Ground-state bootstrap of a triangle of double wells

On the whole of ℝ³, with ħ = 1, H = ½(p_x² + p_y² + p_z²) + V and
  V = −0.5(x² + y² + z²) + 0.5(x⁴ + y⁴ + z⁴) + 0.1[(x − y)⁴ + (x − z)⁴ + (y − z)⁴] + 0.1x.
Bound the ground energy E₀ on both sides.

Bounds, including derived ones, are rounded outwards (lower ones down, upper ones up). Widths and growth factors come from the printed numbers, and keep two significant digits.

Expanded, V = 0.7x⁴ − 0.4x³y − 0.4x³z + 0.6x²y² + 0.6x²z² − 0.4xy³ − 0.4xz³ + 0.7y⁴ − 0.4y³z + 0.6y²z² − 0.4yz³ + 0.7z⁴ − 0.5x² − 0.5y² − 0.5z² + 0.1x. The ground state is invariant under (y, z) → (z, y). The partial derivatives of V are
  V_x = 2.8x³ − 1.2x²y − 1.2x²z + 1.2xy² + 1.2xz² − 0.4y³ − 0.4z³ − x + 0.1
  V_y = −0.4x³ + 1.2x²y − 1.2xy² + 2.8y³ − 1.2y²z + 1.2yz² − 0.4z³ − y
  V_z = −0.4x³ + 1.2x²z − 1.2xz² − 0.4y³ + 1.2y²z − 1.2yz² + 2.8z³ − z
Stationarity, ⟨[H, O]⟩ = 0, gives
  O = xp_x: ⟨p_x²⟩ = 2.8⟨x⁴⟩ − 1.2⟨x³y⟩ − 1.2⟨x³z⟩ + 1.2⟨x²y²⟩ + 1.2⟨x²z²⟩ − 0.4⟨xy³⟩ − 0.4⟨xz³⟩ − ⟨x²⟩ + 0.1⟨x⟩
  O = yp_y: ⟨p_y²⟩ = −0.4⟨x³y⟩ + 1.2⟨x²y²⟩ − 1.2⟨xy³⟩ + 2.8⟨y⁴⟩ − 1.2⟨y³z⟩ + 1.2⟨y²z²⟩ − 0.4⟨yz³⟩ − ⟨y²⟩
  O = p_x: 2.8⟨x³⟩ − 1.2⟨x²y⟩ − 1.2⟨x²z⟩ + 1.2⟨xy²⟩ + 1.2⟨xz²⟩ − 0.4⟨y³⟩ − 0.4⟨z³⟩ − ⟨x⟩ + 0.1 = 0
  O = p_y: −0.4⟨x³⟩ + 1.2⟨x²y⟩ − 1.2⟨xy²⟩ + 2.8⟨y³⟩ − 1.2⟨y²z⟩ + 1.2⟨yz²⟩ − 0.4⟨z³⟩ − ⟨y⟩ = 0
  O = xp_y − yp_x: −0.4⟨x⁴⟩ − 1.6⟨x³y⟩ + 1.2⟨x²yz⟩ + 1.6⟨xy³⟩ − 1.2⟨xy²z⟩ − 0.4⟨xz³⟩ + 0.4⟨y⁴⟩ + 0.4⟨yz³⟩ − 0.1⟨y⟩ = 0
So E₀ = ⟨ε⟩, with ε = 2.1x⁴ − 1.2x³y − 1.2x³z + 1.8x²y² + 1.8x²z² − 1.2xy³ − 1.2xz³ + 2.1y⁴ − 1.2y³z + 1.8y²z² − 1.2yz³ + 2.1z⁴ − x² − y² − z² + 0.15x.

Every state has ⟨O†O⟩ ≥ 0, and the ground state also has ⟨O†[H, O]⟩ ≥ 0, as O cannot lower its energy. For O = ∂_x + W, with a polynomial W, these are ⟨P⟩ ≥ 0 and ⟨N⟩ ≥ 0, where
  P = xV_x + W² − W_x, N = ½V_xx − 2WV_x + 0.5|∇W|², and likewise in the other variables.

From below:
  O = ∂_x + 0.1 + 1.1x − 0.2y − 0.2z − 0.1x²: P₁ = 2.81x⁴ − 1.2x³y − 1.2x³z + 1.2x²y² + 1.2x²z² − 0.4xy³ − 0.4xz³ − 0.22x³ + 0.04x²y + 0.04x²z + 0.19x² − 0.44xy − 0.44xz + 0.04y² + 0.08yz + 0.04z² + 0.52x − 0.04y − 0.04z − 1.09
  O = ∂_y − 0.2x + 1.1y − 0.2z: P₂ = −0.4x³y + 1.2x²y² − 1.2xy³ + 2.8y⁴ − 1.2y³z + 1.2y²z² − 0.4yz³ + 0.04x² − 0.44xy + 0.08xz + 0.21y² − 0.44yz + 0.04z² − 1.1
  O = ∂_z − 0.2x − 0.2y + 1.1z: P₃ = −0.4x³z + 1.2x²z² − 1.2xz³ − 0.4y³z + 1.2y²z² − 1.2yz³ + 2.8z⁴ + 0.04x² + 0.08xy − 0.44xz + 0.04y² − 0.44yz + 0.21z² − 1.1
  ε − 0.5P₁ − 0.5P₂ − 0.5P₃ = 0.695x⁴ − 0.4x³y − 0.4x³z + 0.6x²y² + 0.6x²z² − 0.4xy³ − 0.4xz³ + 0.7y⁴ − 0.4y³z + 0.6y²z² − 0.4yz³ + 0.7z⁴ + 0.11x³ − 0.02x²y − 0.02x²z − 1.135x² + 0.4xy + 0.4xz − 1.145y² + 0.4yz − 1.145z² − 0.11x + 0.02y + 0.02z + 1.645
This is 0.75 plus a sum of squares, whose exact Gram matrix has size 10.
Hence E₀ ≥ 0.75.

From above:
  O = ∂_x + 2.3x − 0.1y − 0.1z: N₄ = −12.88x⁴ + 6.08x³y + 6.08x³z − 5.76x²y² − 0.48x²yz − 5.76x²z² + 2.08xy³ + 0.24xy²z + 0.24xyz² + 2.08xz³ − 0.08y⁴ − 0.08y³z − 0.08yz³ − 0.08z⁴ + 8.8x² − 1.4xy − 1.4xz + 0.6y² + 0.6z² − 0.46x + 0.02y + 0.02z + 2.155
  O = ∂_y − 0.1x + 2.3y − 0.1z: N₅ = −0.08x⁴ + 2.08x³y − 0.08x³z − 5.76x²y² + 0.24x²yz + 6.08xy³ − 0.48xy²z + 0.24xyz² − 0.08xz³ − 12.88y⁴ + 6.08y³z − 5.76y²z² + 2.08yz³ − 0.08z⁴ + 0.6x² − 1.4xy + 8.8y² − 1.4yz + 0.6z² + 2.155
  O = ∂_z − 0.1x − 0.1y + 2.3z: N₆ = −0.08x⁴ − 0.08x³y + 2.08x³z + 0.24x²yz − 5.76x²z² − 0.08xy³ + 0.24xy²z − 0.48xyz² + 6.08xz³ − 0.08y⁴ + 2.08y³z − 5.76y²z² + 6.08yz³ − 12.88z⁴ + 0.6x² − 1.4xz + 0.6y² − 1.4yz + 8.8z² + 2.155
  −ε − 0.2N₄ − 0.2N₅ − 0.2N₆ = 0.508x⁴ − 0.416x³y − 0.416x³z + 0.504x²y² + 0.504x²z² − 0.416xy³ − 0.416xz³ + 0.508y⁴ − 0.416y³z + 0.504y²z² − 0.416yz³ + 0.508z⁴ − x² + 0.56xy + 0.56xz − y² + 0.56yz − z² − 0.058x − 0.004y − 0.004z − 1.293
This is −2.22 plus a sum of squares, whose exact Gram matrix has size 10.
Hence E₀ ≤ 2.22.

Give weight 1 to x, y and z and weight 2 to each momentum. Both conditions, for all O up to a total weight, and stationarity, for products of two such O, form a semidefinite program in the moments. Its least and greatest ⟨H⟩ bound E₀, and its duals are checked exactly. The width between the bounds is relative to the zero-point energy, E₀ − min V ≈ 1.85.

constraints | free moments | lower | upper | width | seconds
⟨V⟩ with position moments only | 21 | −0.4481 | none | — | 0.03
weight 2, without ⟨O†[H, O]⟩ ≥ 0 | 18 | 0.83 | none | — | 0.04
weight 2 (13 operators) | 28 | 0.83 | 2.12 | 0.70 | 0.08
weight 3 (32 operators) | 78 | 1.3962 | 1.498 | 0.055 | 0.5
weight 4 (71 operators) | 149 | 1.403908 | 1.4058 | 0.0010 | 5
weight 5 (140 operators) | 297 | 1.40396829 | 1.4039726 | 2.3×10⁻⁶ | 58

Trial states give E₀ ≤ 1.478 (Hartree product) and E₀ ≤ 1.40396857 (24 oscillator states a variable). The bootstrap's upper bound passes the first at weight 4.

With constraints left out at weight 3, each bound's distance from the opposite end of the best interval, [1.40396829, 1.40396857], grows by the factor in brackets:

restriction | lower | upper
momenta appear in no product | 1.386 (×2.3) | 2.06 (×7.0)
no O above weight 2 mixes variables | 1.339 (×8.4) | 1.54 (×1.4)
no O above weight 2 mixes three variables | 1.3961 (×1.0) | 1.498 (×1.0)
⟨O†O⟩ only without momenta | 0.03 (×180) | 2.07 (×7.1)
no O of weight 3 acts on x | 1.16 (×31) | 1.76 (×3.8)

The same constraints bound other means. The further columns are uncertified.

mean of | certified at weight 3 | a loose optimum at weight 2, without ⟨O†[H, O]⟩ ≥ 0 | Hartree product state
x | [−0.103, −0.023] | −0.030 | −0.064
y | [−0.065, 0.013] | −0.0094 | −0.030
x² | [0.348, 0.390] | 0.51 | 0.34
y² | [0.347, 0.385] | 0.51 | 0.33
xy | [0.056, 0.096] | 0.12 | 0.0019
yz | [0.051, 0.098] | 0.12 | 0.00088
x⁴ | [0.356, 0.394] | 0.29 | 0.30
p_x² | [0.744, 0.796] | 0.54 | 0.77

O = y − z + 0.01xy − 0.01xz + 0.01y² − 0.01z² − 0.02x²y + 0.02x²z − 0.02xy² + 0.02xz² has zero mean, ⟨O[H, O]⟩ ≤ 0.9815 and ⟨O²⟩ ≥ 0.5439, so E₁ − E₀ ≤ 1.805 (diagonalization gives 0.962). The variance of x is at least 0.337, so the dipole sum rule makes its polarizability at least 4 × 0.337² ≥ 0.454. The harmonic approximation min V + ½Σω, with min V ≈ −0.448 and ω ≈ 1.42, 1.42, 1.55, gives 1.747, which is provably too high.